Squares of spin sums for a Heisenberg magnet on a graph of seven sites and ten bonds

Site i has spin sᵢ and spin vector Sᵢ (ħ = 1). Enclose the lowest eigenvalue E₀ of
  (a) H = S₁·S₂ + S₁·S₃ + S₁·S₄ + S₂·S₅ + S₃·S₄ + S₃·S₆ + S₄·S₅ + S₄·S₆ + S₅·S₇ + S₆·S₇, with spin 7/2 on sites 1, 2, 3, 4, 6 and 7; 1 on site 5
  (b) H = S₁·S₂ + 2S₁·S₃ + 2S₁·S₄ + S₂·S₅ + S₃·S₄ + 2S₃·S₆ + S₄·S₅ + 2S₄·S₆ + S₅·S₇ + S₆·S₇, with all spins 5/2

Bounds are rounded outwards (lower ones down, upper ones up). Percentages come from the rounded numbers as printed, and those for product states are rounded up.

(a) Each Sᵢ² is a number, so any diagonal may be added to the matrix of couplings. The diagonal (3, 1, 1, 3/2, 8, 7/2, 3/2) makes it positive semidefinite:
  2H + 3S₁² + S₂² + S₃² + (3/2)S₄² + 8S₅² + (7/2)S₆² + (3/2)S₇² = (S₁ + S₂ + S₅)² + (1/6)(2S₅ + 2S₆ + 3S₇)² + (S₁ + S₃ + S₄ + S₆)² + (1/2)(S₄ + 2S₅)² + (S₁ − S₅ − S₆)² + (5/6)(−2S₅ + S₆)².
So E₀ ≥ −[3·(63/4) + 63/4 + 63/4 + (3/2)·(63/4) + 8·2 + (7/2)·(63/4) + (3/2)·(63/4)]/2 = −1577/16 = −98.5625. Not every square can vanish:
  (2S₅ + 2S₆ + 3S₇)² ≥ 39/4. With A = S₅ + S₆ and B = S₇ it equals 6(A + B)² − 2A² + 3B², which is least when A + B, A and B have the spins 1, 9/2 and 7/2.
  (S₄ + 2S₅)² ≥ 23/4. With A = S₄ and B = S₅ it equals 2(A + B)² − A² + 2B², which is least when the spins are 5/2, 7/2 and 1.
  (S₁ − S₅ − S₆)² ≥ 7. With A = S₁ and B = S₅ + S₆ it equals −(A + B)² + 2A² + 2B², which is least when the spins are 6, 7/2 and 5/2.
  (−2S₅ + S₆)² ≥ 39/4. With A = S₅ and B = S₆ it equals −2(A + B)² + 6A² + 3B², which is least when the spins are 9/2, 1 and 7/2.
This adds [(1/6)·(39/4) + (1/2)·(23/4) + 7 + (5/6)·(39/4)]/2, and E₀ ≥ −355/4 = −88.75.

For an upper bound, take coherent spins in a plane, with sites 1 to 7 at 0°, 180°, 180°, 180°, 0°, 0°, 180°. Each bond gives its coupling times sᵢsⱼ times a cosine. Leaving out any zeros, ⟨H⟩ = (49/4)·(−1) + (49/4)·(−1) + (49/4)·(−1) + (7/2)·(−1) + 49/4 + (49/4)·(−1) + (7/2)·(−1) + (49/4)·(−1) + (7/2)·(−1) + (49/4)·(−1) = −287/4 = −71.75. For classical vectors of lengths sᵢ the same identity gives H ≥ −1191/16, so no product state is more than 3.8% deeper.

To do better, take the state with
  S₂ + S₃ + S₄ + S₇ (spin 14) and S₁ + S₅ + S₆ (spin 8) coupled to spin 6 up, with scalar product −120 and ⟨S₁ᶻ⟩ = ⟨S₆ᶻ⟩ = −3, ⟨S₂ᶻ⟩ = ⟨S₃ᶻ⟩ = ⟨S₄ᶻ⟩ = ⟨S₇ᶻ⟩ = 45/14, ⟨S₅ᶻ⟩ = −6/7
In a group of sites at its largest spin p, Sᵢ acts as sᵢ/p times the group's spin, and an inner bond gives sᵢsⱼ. The moments follow from a rule: if spins p and q are coupled to total spin S with Sᶻ = S, the first has the mean z component [S(S+1) + p(p+1) − q(q+1)]/(2S + 2). This gives ⟨H⟩ = −105/8 − 105/8 − 105/8 − 15/4 + 49/4 − 105/8 − 15/4 − 105/8 − 15/4 − 105/8 = −311/4 = −77.75.

Hence −88.75 ≤ E₀ ≤ −77.75, a gap of 14% of the trial energy's depth below the spectrum's mean (at 0).

(b) The diagonal (5, 2, 3, 4, 3, 5, 2) makes the couplings positive semidefinite:
  2H + 5S₁² + 2S₂² + 3S₃² + 4S₄² + 3S₅² + 5S₆² + 2S₇² = (1/2)(S₁ + 2S₂ + S₅)² + (1/2)(S₅ + S₆ + 2S₇)² + (1/3)(2S₁ + 3S₃ + S₄ + 2S₆)² + (1/8)(−S₁ + 2S₄ + 4S₅ − S₆)² + (19/24)(S₁ + 2S₄ + S₆)² + (9/4)(S₁ − S₆)².
So E₀ ≥ −[5·(35/4) + 2·(35/4) + 3·(35/4) + 4·(35/4) + 3·(35/4) + 5·(35/4) + 2·(35/4)]/2 = −105. Also
  (S₁ + 2S₂ + S₅)² ≥ 5. With A = S₁ + S₅ and B = S₂ it equals 2(A + B)² − A² + 2B², which is least when the spins are 3/2, 4 and 5/2.
  (S₅ + S₆ + 2S₇)² ≥ 5. With A = S₅ + S₆ and B = S₇ it equals 2(A + B)² − A² + 2B², which is least when the spins are 3/2, 4 and 5/2.
  (S₁ + 2S₄ + S₆)² ≥ 5. With A = S₁ + S₆ and B = S₄ it equals 2(A + B)² − A² + 2B², which is least when the spins are 3/2, 4 and 5/2.
  (S₁ − S₆)² ≥ 5. With A = S₁ and B = S₆ it equals −(A + B)² + 2A² + 2B², which is least when the spins are 5, 5/2 and 5/2.
This adds [(1/2)·5 + (1/2)·5 + (19/24)·5 + (9/4)·5]/2, and E₀ ≥ −4555/48 ≥ −94.8959.

For an upper bound, take coherent spins in a plane, with sites 1 to 7 at 0°, 180°, 180°, 180°, 0°, 0°, 180°. Then ⟨H⟩ = (25/4)·(−1) + (25/2)·(−1) + (25/2)·(−1) + (25/4)·(−1) + 25/4 + (25/2)·(−1) + (25/4)·(−1) + (25/2)·(−1) + (25/4)·(−1) + (25/4)·(−1) = −75. For classical vectors the same identity gives H ≥ −75, so this is a classical ground state.

To do better, take the state with
  S₂ + S₃ + S₄ (spin 15/2) and S₁ + S₆ (spin 5) coupled to spin 5/2 up, with scalar product −85/2 and ⟨S₁ᶻ⟩ = ⟨S₆ᶻ⟩ = −25/14, ⟨S₂ᶻ⟩ = ⟨S₃ᶻ⟩ = ⟨S₄ᶻ⟩ = 85/42
  S₅ᶻ = −5/2, S₇ᶻ = 5/2
A bond between separate factors of the state gives ⟨Sᵢᶻ⟩⟨Sⱼᶻ⟩. This gives ⟨H⟩ = −85/12 + 2·(−85/12) + 2·(−85/12) + (85/42)·(−5/2) + 25/4 + 2·(−85/12) + (85/42)·(−5/2) + 2·(−85/12) + (−5/2)·(5/2) + (−25/14)·(5/2) = −235/3 ≤ −78.3333.

Hence −94.8959 ≤ E₀ ≤ −78.3333, a gap of 21% of the trial energy's depth below the spectrum's mean (at 0).